Temple's bound for Be₂H₅¹²⁺ as a piece of the simple cubic lattice

Nuclei 1–7, of charges 1, 4, 1, 1, 4, 1, 1, are fixed at (0,0,1), (0,1,0), (0,1,1), (1,1,1), (1,2,0), (1,2,1) and (2,2,1), in units of 0.8. An electron in ℝ³, at distances r₁, …, r₇ from them, has H = −½Δ − 1/r₁ − 4/r₂ − 1/r₃ − 1/r₄ − 4/r₅ − 1/r₆ − 1/r₇ in atomic units. We enclose its ground energy E from a trial function's mean ⟨H⟩ and variance σ².

Bounds are rounded outwards (lower ones down, upper ones up), and gaps come from the printed numbers. Each basis's ⟨H⟩ and Eckart's numerator are rounded up, and ρ and Eckart's denominator down.

The point group Cs makes the sites within {1,7}, {2,5} and {3,6} equivalent. The distances, which the sums use unrounded, are
site | to 1 | to 2 | to 3 | to 4 | to 5 | to 6 | to 7 | others' charge/distance, summed | ⟨H⟩ in its 1s orbital
1 | 0 | 1.13 | 0.8 | 1.13 | 1.96 | 1.79 | 2.26 | 8.71 | −7.60
2 | 1.13 | 0 | 0.8 | 1.13 | 1.13 | 1.39 | 1.96 | 7.79 | −15.8
3 | 0.8 | 0.8 | 0 | 0.8 | 1.39 | 1.13 | 1.79 | 11.8 | −8.93
4 | 1.13 | 1.13 | 0.8 | 0 | 1.13 | 0.8 | 1.13 | 11.3 | −8.97

The ground state has no node, so the group leaves it unchanged, and all trial functions below are invariant too. If ρ is at most the next level of that symmetry, then ⟨(H−E)(H−ρ)⟩ ≥ 0, so E ≥ ⟨H⟩ − σ²/(ρ − ⟨H⟩) once ⟨H⟩ < ρ. Birman–Schwinger with N Sturmian shells on each of the 7 sites and a bounded tail certifies these floors under the first three such levels:
N | lowest | second | third | time
2 | −24.6 | −14.5 | −13.4 | 20 ms
4 | −18.1 | −11.7 | −9.71 | 30 ms
6 | −17.0 | −11.2 | −9.49 | 0.1 s
8 | −16.7 | −11.1 | −9.47 | 0.5 s
10 | −16.58 | −11.04 | −9.456 | 2.9 s
So take ρ = −11.1.

As a first trial function u, add up
2e^(−1.5rᵢ²) + 10e^(−12rᵢ²) for i = 2,5.
With T = −½Δ and V = T − H, normalized u has ⟨T⟩ = 7.11, ⟨V⟩ = 22.75, ‖Tu‖² = 169.7, 2⟨Tu,Vu⟩ = 536.1 and ⟨V²⟩ = 700.5. So ⟨H⟩ is in [−15.65, −15.64] and σ² = ‖Hu‖² − ⟨H⟩² ≈ 169.7 − 536.1 + 700.5 − 244.7, from unrounded integrals, is at most 89.4, which gives E ≥ −15.65 − 89.4/4.54 ≥ −35.4.

Now give each site Gaussians with exponents 0.3×2.5ʲ, j = 0–31 for s, 1–10 for p, 1–6 for d and 2–4 for f, and keep their combinations of that symmetry; the interval integrals take 14 s. Temple uses the Ritz vector, and Lehmann's bound is Temple's maximized over the basis, which grows in j or in angular momentum, whichever gives the smaller σ². The split is the percentage of σ² within 0.03 of a site, from 0.03 to 0.3, and beyond 0.3 (uncertified).
basis | size | ⟨H⟩ | σ² ≤ | split | Temple | Lehmann | its gap/(−E)
s, j≤3 | 16 | −15.46 | 55.6 | 34/54/12 | −28.3 | −21.7 | 38%
s, j≤6 | 28 | −16.26 | 47.3 | 82/15/3 | −25.5 | −20.4 | 25%
s, j≤10 | 44 | −16.28 | 11.2 | 83/4/13 | −18.5 | −18.1 | 11%
s, j≤15 | 64 | −16.288 | 2.80 | 36/10/54 | −16.83 | −16.78 | 3.0%
sp, j≤15 | 174 | −16.450 | 1.15 | 82/2/16 | −16.67 | −16.64 | 1.2%
sp, j≤20 | 194 | −16.4507 | 0.315 | 33/9/58 | −16.510 | −16.500 | 0.30%
spd, j≤20 | 302 | −16.4590 | 0.117 | 83/3/14 | −16.481 | −16.479 | 0.12%
spd, j≤25 | 322 | −16.45903 | 0.0300 | 35/12/53 | −16.4647 | −16.4636 | 0.028%
spdf, j≤25 | 397 | −16.45942 | 0.0114 | 85/3/12 | −16.4616 | −16.4615 | 0.013%
spdf, j≤31 | 421 | −16.459420 | 0.00237 | 30/14/56 | −16.45987 | −16.45979 | 0.0022%
In the last row Temple's bound is 0.00237/5.36 ≈ 0.00044 under ⟨H⟩, and beats the Sturmian floor −16.58.

Raising the top exponent from 2.7×10⁹ to 6.5×10¹¹ divides σ² by 4.8 and lifts Temple's bound by 0.0017, while the unrounded ⟨H⟩ moves by less than 10⁻⁹. A missing cusp costs variance in proportion to (charge × ψ)² at the site. The best ψ has |ψ| = 0.044 at {1,7}, |ψ| = 2.9 at {2,5}, |ψ| = 0.24 at {3,6} and |ψ| = 0.16 at {4}, which, counting every site, predicts shares of <1%, 100%, <1% and <1%; within 0.03 of the sites, the row spdf, j≤25 has <1%, 100%, <1% and <1%. In the row s, j≤6, Lehmann's vector cuts Temple's error, measured from −16.459420, 2.3-fold although only 55% of it is the wanted state; 35% is the last row's second Ritz state, at −11.0.

Leaving out some of the 421 functions moves the two unrounded bounds as follows:
left out | ⟨H⟩ rises by | Lehmann falls by
j>10 | 0.00012 | 0.49
exponents up to 0.75 | 4.1×10⁻⁵ | 0.00010
p | 0.010 | 0.043
d | 0.0046 | 0.013
f | 0.00039 | 0.0021
those on {1,7} | 4.4×10⁻⁵ | 0.00050
those on {2,5} | 1.1 | 1.3
those on {3,6} | 0.0012 | 0.0067
those on {4} | 0.00023 | 0.0016

With ρ = −14.5 from N = 2, Temple's last gap would be 0.0012 in place of 0.00044. Ignoring symmetry, ρ couldn't exceed the first excited level, about −15.29 (uncertified), which would widen the gap at least 4.5-fold. Lehmann's method with two levels under ρ = −9.46 gives E ≥ −16.45970. Its floor for the second level of this symmetry, with the second Ritz value, puts that level in [−10.9962, −10.9950], which is [5.4632, 5.4647] above E. By Eckart's inequality, at most (⟨H⟩ − E)/(ρ − E) ≤ 0.00028/5.35 ≤ 5.3×10⁻⁵ of the last Ritz vector's squared norm lies outside the true state. Altogether −16.4597 ≤ E ≤ −16.45942.